A donor in a flat parabolic dot and a perpendicular magnetic field

The confinement has ω_x = 0.5 and ω_y = 2, and B = 3 lies along z. In effective atomic units and without spin, H = ½(p + A)² + 0.125x² + 2y² − 1/r, with A = (−2.4y, 0.6x). Enclose E, the lowest level with odd parity under (x, y) → (−x, −y), in the 2D continuum.

Bounds, including intermediate ones, are rounded outwards (lower ones down, upper ones up). Gaps and percentages come from the printed numbers.

Expanded, H = H₀ − 1/r with H₀ = ½p² + 0.305x² + 4.88y² + 0.6x p_y − 2.4y p_x. Its normal modes have Ω⁴ − 13.25Ω² + 1 = 0, or Ω = 0.2755 and 3.630, with one quantum of 0.2755 for the odd parity. So its spectrum in the sector starts at E₀ ≈ 2.228.

By the diamagnetic inequality, 0.43(p + A)² − 1/r ≥ −2/0.86. The rest of H is at least 0.674, so E ≥ −1.652. Giving 0.165p² to the attraction puts its level n = 3/2 at −(2/9)/0.33. Then H₀ − 0.165p² has Ω⁴ − 9.828Ω² + 0.03795 = 0, or Ω = 0.06215 and 3.134, with one quantum of 0.06215 for the odd parity, so it's at least 1.660. Together, E ≥ 0.986. From above, the trial function r e^(−λr) with n, m = 3/2, −1 has ⟨H⟩ = 0.5λ² − (2/3)λ − 1.5 + 12.9625/λ², and λ = 2.4 gives E ≤ 2.031.

To prove E ≥ ε, show that H − ε has no negative eigenvalue. For a share t of the kinetic energy, write H − ε = [t(p² + λ²)/2 − 1/r] + W. The bracket is diagonal in the Sturmians, which are Coulomb functions with the common exponent λ and ⟨1/r⟩ = 1. Its entries are tλn − 1, with n = radial nodes + |m| + ½, so only the first few are negative. If W ≥ 0, then W ≥ WP(PWP)⁻¹PW for any projector P (Aronszajn), and with P on a few Sturmians that leaves a finite matrix.

Now P takes all Sturmians with n ≤ N. The upper bound is Rayleigh–Ritz's in the same shells, with its own λ, and both are checked in interval arithmetic.
N | functions | λ | t | lower | upper | gap/binding | seconds, given λ
3/2 | 2 | 2.9 | 0.203 | 1.037 | 1.72 | 0.61 | 0.02
5/2 | 4 | 2.2 | 0.282 | 1.069 | 1.40 | 0.29 | 0.02
7/2 | 8 | 2.2 | 0.28 | 1.077 | 1.193 | 0.10 | 0.01
11/2 | 18 | 2.2 | 0.277 | 1.089 | 1.117 | 0.025 | 0.02
15/2 | 32 | 4 | 0.1174 | 1.1009 | 1.1067 | 0.0052 | 0.03
21/2 | 60 | 4 | 0.117 | 1.10509 | 1.105520 | 3.8e-4 | 0.03
29/2 | 112 | 5 | 0.07973 | 1.1054584 | 1.10546786 | 8.4e-6 | 0.1
41/2 | 220 | 6 | 0.057 | 1.105467142 | 1.105467174 | 2.9e-8 | 0.08
With E₀ ≈ 2.2280738548, the binding energy obeys 1.122606680 ≤ E₀ − E ≤ 1.122606713, and relative gaps use its lower end. The earlier lower bounds fall short of the best upper one by 246% (diamagnetic inequality) and 11% (shared kinetic energy).

Keeping only the lowest angular momenta, at N = 21/2 and the same λ, with t searched afresh:
max abs(m) | its weight in ψ at N = 41/2 (uncertified) | lower | upper
1 | 0.9751 | 1.047 | 1.23
3 | 0.0229 | 1.092 | 1.125
5 | 0.0018 | 1.1024 | 1.1080
7 | 1.5e-4 | 1.10471 | 1.10580

The best Ritz function's moments (uncertified), with the first trial's in brackets, are ⟨1/r⟩ ≈ 1.28 (1.60), ⟨x²⟩ ≈ 0.844 (0.434), ⟨y²⟩ ≈ 0.245 (0.434) and ⟨L_z⟩ ≈ −0.724 (−1.00).

Other levels, bounded the same way:
sector | level | lower | upper | level − E ≥ | ≤
even m | 1 | −1.4287 | −1.4285 | −2.5342 | −2.5339

Varying B:
B | E₀ | binding at least | at most
1.05 | 1.796 | 0.8769 | 0.8770
2.1 | 1.975 | 1.0021 | 1.0022
3 | 2.228 | 1.1226 | 1.1227
4.2 | 2.658 | 1.2850 | 1.2851